Two-electron density-matrix bounds for HBeCH₃, (6e, 8o)

The model geometry is C3v, with these bond lengths in Å: Be–C 1.68; Be–H1 1.34; C–H2, C–H3, C–H4 1.10. Angles: C–Be–H1 180°, H2–C–Be 112°. H is the Coulomb Hamiltonian of 6 electrons in the 8 natural orbitals of a ¹A′ CASSCF/cc-pVDZ solution, with 4 inner orbitals (4 a′) kept full. This finite model is defined by its integrals in double precision, and its lower bounds say nothing about the continuum.

Orbitals (Cs labels; main atomic weights; outer means beyond the valence shells):
1 (a′): σ(C–H); H2/H3/H4 1s 41%, C 2p 38%
2 (a′): σ(C–H2); C 2p 56%, H2 1s 29%
3 (a″): σ(C–H3, C–H4); C 2p 56%, H3/H4 1s 44%
4 (a′): σ*(C–H); H2/H3/H4 1s 51%, C 2s 29%
5 (a′): σ*(C–H2); C 2p 43%, H2 1s 36%
6 (a″): σ*(C–H3, C–H4); H3/H4 1s 55%, C 2p 43%
7 (a′), 8 (a″): outer

The determinant Φ with occupations |22200000⟩ lies at −54.8218 hartree. E is H's lowest singlet eigenvalue, in millihartree (mEh) from there, and −E will be called the correlation energy. How closely does each positivity condition bound E, and what does it forbid?

Energy bounds are rounded outwards (lower ones down, upper ones up). The gaps and percentages that follow come from the printed numbers, and are rounded down where marked ≥.

⟨H⟩ is linear in the one- and two-electron density matrices (the moments), so its minimum under conditions that every state obeys is a lower bound, here certified in interval arithmetic. The minimizing moments are called the optimum. With annihilators a, occupations n = a†a and their total N, ⟨B†B⟩ ≥ 0 for any linear combination B of monomials aa (D), a†a† (Q) or a†a (G). For aaa (T1) or a†aa (T2), the three-electron terms cancel in ⟨B†B + BB†⟩ ≥ 0. The moments are spin-invariant, and obey the sum rules ⟨X(N − 6)⟩ = ⟨XS_z⟩ = 0 for X = 1 or a†a. So the 6 electrons form 6 singlet and 9 triplet pairs, and the 10 holes 15 and 30. The 583 distinct moments fill blocks of these sizes.
operators | A′ | A″
D, Q, spin 0 | 21 | 15
D, Q, spin 1 | 13 | 15
G, spin 0 | 34 | 30
G, spin 1 | 34 | 30
T1, spin 1/2 | 85 | 83
T1, spin 3/2 | 25 | 31
T2, spin 1/2 | 260 | 252
T2, spin 3/2 | 110 | 114

H couples Φ by V = 128 mEh to a function with occupations |11211000⟩ that lies Δ = 2002 above it, so those two alone reach about Δ/2 − √(V² + Δ²/4) = −8.2. Full CI (606 ¹A′ functions) gives a state Ψ with the leading weights |22200000⟩ 0.963, |11211000⟩ 0.0042, |12110100⟩ 0.0042, |20202000⟩ 0.0041, |22000200⟩ 0.0041, |02220000⟩ 0.0031 and occupations 1.978, 1.974, 1.974, 0.022, 0.019, 0.019, 0.008, 0.008. Ψ proves E ≤ −72.2729 and is numerically exact, so a lower bound's gap to that is its own slack. Among cheaper upper bounds, CISD (73 functions) gives −70.1, CISDT (239 functions) gives −70.53 and CISDTQ (464 functions) gives −72.250.

In the ladder, Pauli caps each spin orbital at one electron. An eigenvalue is the least value of a condition's mean square over B with coefficients of norm 1, and the last column has those below −10⁻⁵ of the next two conditions, at each optimum.
conditions | E ≥ | gap | gap over −E | seconds | eigenvalues
D | −1175 | 1102.7271 | 1526% | 0.2 | Q −1.2, G −2.7
D+Pauli | −1005 | 932.7271 | 1291% | 0.1 | Q −0.94, G −1.7
DQ | −292 | 219.7271 | 304% | 0.2 | G −0.60, T1 −0.12
DG | −83.69 | 11.4171 | 16% | 0.3 | Q −0.019, T1 −0.017
DQG | −81.87 | 9.5971 | 13% | 0.3 | T1 −0.0031, T2 −0.0050
DQG+T1 | −76.46 | 4.1871 | 5.8% | 0.8 | T2 −0.0026
DQG+T2 | −72.4265 | 0.1536 | 0.21% | 5.6 | –
DQG+T1+T2 | −72.4265 | 0.1536 | 0.21% | 5.8 | –

D alone lets orbital 1 [σ(C–H)] hold 2.88 electrons, and Pauli closes 15% of the D gap.

The D+Pauli optimum violates Q, for example on orbitals 1 [σ(C–H)] and 3 [σ(C–H3, C–H4)]. Take B₁ = a†₁↑a†₁↓ and B₂ = a†₃↑a†₃↓.
rounded mean of | Ψ | D+Pauli
B₁†B₁ = (1−n₁↑)(1−n₁↓) = 1 − n₁↑ − n₁↓ + n₁↑n₁↓ | 0.005 | 0.457
B₂†B₂ = (1−n₃↑)(1−n₃↓) = 1 − n₃↑ − n₃↓ + n₃↑n₃↓ | 0.007 | 0.232
B₁†B₂ = a₁↓a₁↑a†₃↑a†₃↓ = a†₃↑a†₃↓a₁↓a₁↑ | 0.004 | −0.919
In the last column the cross term's size exceeds the Cauchy–Schwarz limit √(0.457×0.232) = 0.326. For B = B₁ + B₂, ⟨B†B⟩ = 0.457 + 0.232 − 2×0.919 = −1.149, against 0.020 in Ψ. In all, Q closes 76% of the D+Pauli gap. Imposing this 2×2 block alone gives E ≥ −993, or 1.7% of the gain from Q. All of Q on these 2 orbitals gives E ≥ −976, or 4.1% of that gain.

The DQ optimum violates G, for example on orbitals 1 [σ(C–H)], 2 [σ(C–H2)], 4 [σ*(C–H)] and 5 [σ*(C–H2)]. Take B₁ = a†₄↓a₁↓, B₂ = a†₁↑a₄↑ and B₃ = a†₂↓a₅↓.
rounded mean of | Ψ | DQ
B₁†B₁ = n₁↓(1−n₄↓) = n₁↓ − n₁↓n₄↓ | 0.985 | 0.952
B₂†B₂ = (1−n₁↑)n₄↑ = n₄↑ − n₁↑n₄↑ | 0.007 | 0.048
B₃†B₃ = (1−n₂↓)n₅↓ = n₅↓ − n₂↓n₅↓ | 0.007 | 0.033
B₁†B₂ = a†₁↓a₄↓a†₁↑a₄↑ = a†₁↑a†₁↓a₄↓a₄↑ | −0.056 | −0.218
B₁†B₃ = a†₁↓a₄↓a†₂↓a₅↓ = a†₁↓a†₂↓a₅↓a₄↓ | −0.010 | −0.171
B₂†B₃ = a†₄↑a₁↑a†₂↓a₅↓ = −a†₂↓a†₄↑a₅↓a₁↑ | 0.002 | 0.000
For B = B₁ + 2B₂ + 2B₃, the last column gives ⟨B†B⟩ = 0.952 + 4×0.048 + 4×0.033 − 4×0.218 − 4×0.171 + 8×0.000 = −0.280, against 0.793 in Ψ. In all, G closes 96% of the DQ gap. Imposing this 3×3 block alone gives E ≥ −285, or 3.3% of the gain from G. All of G on these 4 orbitals gives E ≥ −258.7, or 16% of that gain.

The DG optimum violates Q, for example on orbitals 2 [σ(C–H2)], 3 [σ(C–H3, C–H4)], 5 [σ*(C–H2)] and 6 [σ*(C–H3, C–H4)]. Take B₁ = a†₅↑a†₅↓, B₂ = a†₆↑a†₆↓, B₃ = a†₂↑a†₂↓ and B₄ = a†₃↑a†₃↓.
rounded mean of | Ψ | DG
B₁†B₁ = (1−n₅↑)(1−n₅↓) = 1 − n₅↑ − n₅↓ + n₅↑n₅↓ | 0.9859 | 0.9864
B₂†B₂ = (1−n₆↑)(1−n₆↓) = 1 − n₆↑ − n₆↓ + n₆↑n₆↓ | 0.9859 | 0.9864
B₃†B₃ = (1−n₂↑)(1−n₂↓) = 1 − n₂↑ − n₂↓ + n₂↑n₂↓ | 0.0071 | 0.0084
B₄†B₄ = (1−n₃↑)(1−n₃↓) = 1 − n₃↑ − n₃↓ + n₃↑n₃↓ | 0.0071 | 0.0084
B₁†B₂ = a₅↓a₅↑a†₆↑a†₆↓ = a†₆↑a†₆↓a₅↓a₅↑ | 0.0022 | 0.0049
B₁†B₃ = a₅↓a₅↑a†₂↑a†₂↓ = a†₂↑a†₂↓a₅↓a₅↑ | −0.0641 | −0.0778
B₁†B₄ = a₅↓a₅↑a†₃↑a†₃↓ = a†₃↑a†₃↓a₅↓a₅↑ | −0.0159 | −0.0233
B₂†B₃ = a₆↓a₆↑a†₂↑a†₂↓ = a†₂↑a†₂↓a₆↓a₆↑ | −0.0159 | −0.0233
B₂†B₄ = a₆↓a₆↑a†₃↑a†₃↓ = a†₃↑a†₃↓a₆↓a₆↑ | −0.0641 | −0.0778
B₃†B₄ = a₂↓a₂↑a†₃↑a†₃↓ = a†₃↑a†₃↓a₂↓a₂↑ | 0.0031 | −0.0033
For B = B₁ + B₂ + 7B₃ + 7B₄, the last column gives ⟨B†B⟩ = 0.9864 + 0.9864 + 49×0.0084 + 49×0.0084 + 2×0.0049 − 14×0.0778 − 14×0.0233 − 14×0.0233 − 14×0.0778 − 98×0.0033 = −0.3484, against 0.7358 in Ψ. In all, Q closes 16% of the DG gap. Imposing this 4×4 block alone gives E ≥ −83.59, or 5.5% of the gain from Q. All of Q on these 4 orbitals gives E ≥ −83.59, or 5.5% of that gain.

The DQG optimum violates T1, for example on orbitals 1 [σ(C–H)], 4 [σ*(C–H)] and 8 [outer]. Take B₁ = a₈↓a₈↑a₁↑ and B₂ = a₄↓a₄↑a₁↑ (braces are anticommutators).
rounded mean of | Ψ | DQG
{B₁†, B₁} = n₁↑n₈↑n₈↓ + (1−n₁↑)(1−n₈↑)(1−n₈↓) = 1 − n₁↑ − n₈↑ − n₈↓ + n₁↑n₈↑ + n₁↑n₈↓ + n₈↑n₈↓ | 0.0111 | 0.0120
{B₂†, B₂} = n₁↑n₄↑n₄↓ + (1−n₁↑)(1−n₄↑)(1−n₄↓) | 0.0036 | −0.0001
{B₁†, B₂} = [n₁↑ + (1−n₁↑)]a†₈↑a†₈↓a₄↓a₄↑ = a†₈↑a†₈↓a₄↓a₄↑ | 0.0021 | 0.0034
The last column's −0.0001 for B₂ is already impossible, and the cross term makes it worse. For B = B₁ − 3B₂, ⟨B†B + BB†⟩ = 0.0120 − 9×0.0001 − 6×0.0034 = −0.0093, against 0.0309 in Ψ. In all, T1 closes 56% of the DQG gap. Imposing this 2×2 block alone gives E ≥ −81.85, or 0.4% of the gain from T1. All of T1 on these 3 orbitals gives E ≥ −81.84, or 0.6% of that gain.

The DQG optimum violates T2, for example on orbitals 4 [σ*(C–H)], 5 [σ*(C–H2)] and 7 [outer]. Take B₁ = a†₅↓a₇↑a₄↑, B₂ = a†₇↓a₅↑a₄↑ and B₃ = a†₅↓a₅↑a₄↑.
rounded mean of | Ψ | DQG
{B₁†, B₁} = n₄↑(1−n₅↓)n₇↑ + (1−n₄↑)n₅↓(1−n₇↑) = n₅↓ − n₄↑n₅↓ + n₄↑n₇↑ − n₅↓n₇↑ | 0.00720 | 0.00695
{B₂†, B₂} = n₄↑n₅↑(1−n₇↓) + (1−n₄↑)(1−n₅↑)n₇↓ | 0.00350 | 0.00335
{B₃†, B₃} = n₄↑n₅↑(1−n₅↓) + (1−n₄↑)(1−n₅↑)n₅↓ | 0.00227 | 0.00134
{B₁†, B₂} = −[n₄↑ + (1−n₄↑)]a†₇↑a†₇↓a₅↓a₅↑ = −a†₇↑a†₇↓a₅↓a₅↑ | −0.00296 | −0.00385
{B₁†, B₃} = [n₄↑(1−n₅↓) − (1−n₄↑)n₅↓]a†₇↑a₅↑ = (n₄↑ − n₅↓)a†₇↑a₅↑ | −0.00065 | −0.00018
{B₂†, B₃} = −[n₄↑n₅↑ − (1−n₄↑)(1−n₅↑)]a†₅↓a₇↓ = (1 − n₄↑ − n₅↑)a†₅↓a₇↓ | −0.00009 | −0.00136
For B = B₁ + 2B₂ + 2B₃, the last column gives ⟨B†B + BB†⟩ = 0.00695 + 4×0.00335 + 4×0.00134 − 4×0.00385 − 4×0.00018 − 8×0.00136 = −0.00129, against 0.01512 in Ψ. In all, T2 closes 98% of the DQG gap. Imposing this 3×3 block alone gains next to nothing. All of T2 on these 3 orbitals gives E ≥ −81.81, or 0.6% of the gain from T2.

The DQG+T1 optimum violates T2, for example on orbitals 4 [σ*(C–H)], 5 [σ*(C–H2)] and 6 [σ*(C–H3, C–H4)]. Take B₁ = a†₅↓a₅↑a₄↑ and B₂ = a†₆↓a₆↑a₄↑.
rounded mean of | Ψ | DQG+T1
{B₁†, B₁} = n₄↑n₅↑(1−n₅↓) + (1−n₄↑)(1−n₅↑)n₅↓ = n₅↓ + n₄↑n₅↑ − n₄↑n₅↓ − n₅↑n₅↓ | 0.00227 | 0.00144
{B₂†, B₂} = n₄↑n₆↑(1−n₆↓) + (1−n₄↑)(1−n₆↑)n₆↓ | 0.00227 | 0.00144
{B₁†, B₂} = [n₄↑ + (1−n₄↑)]a†₅↑a†₆↓a₆↑a₅↓ = a†₅↑a†₆↓a₆↑a₅↓ | −0.00129 | −0.00176
In the last column the cross term's size exceeds the Cauchy–Schwarz limit √(0.00144×0.00144) = 0.00144. For B = B₁ + B₂, ⟨B†B + BB†⟩ = 0.00144 + 0.00144 − 2×0.00176 = −0.00064, against 0.00196 in Ψ. In all, T2 closes 96% of the DQG+T1 gap. Imposing this 2×2 block alone gains next to nothing. All of T2 on these 3 orbitals gains next to nothing.

The optima's moments, here and above, are uncertified. In this selection, n with no arrow counts both spins.
rounded mean of | Ψ | DQG+T1+T2 | DQG+T1 | DQG | DQ
n₁ | 1.978 | 1.978 | 1.976 | 1.972 | 1.905
n₂, n₃ | 1.974 | 1.973 | 1.971 | 1.970 | 1.886
n₄ | 0.022 | 0.022 | 0.022 | 0.024 | 0.095
n₅, n₆ | 0.019 | 0.019 | 0.021 | 0.021 | 0.067
n₇, n₈ | 0.008 | 0.008 | 0.009 | 0.010 | 0.047
a†₅↑a†₅↓a₂↓a₂↑ | −0.064 | −0.064 | −0.069 | −0.073 | −0.171
a†₄↑a†₄↓a₁↓a₁↑ | −0.056 | −0.057 | −0.061 | −0.075 | −0.218
a†₇↑a†₇↓a₂↓a₂↑ | −0.035 | −0.035 | −0.042 | −0.043 | −0.131

So −72.4265 ≤ E ≤ −72.2729. CISD provably holds at least 70.1/81.87 ≥ 85.6% of the correlation energy by DQG, and 70.1/72.4265 ≥ 96.7% by DQG+T1+T2.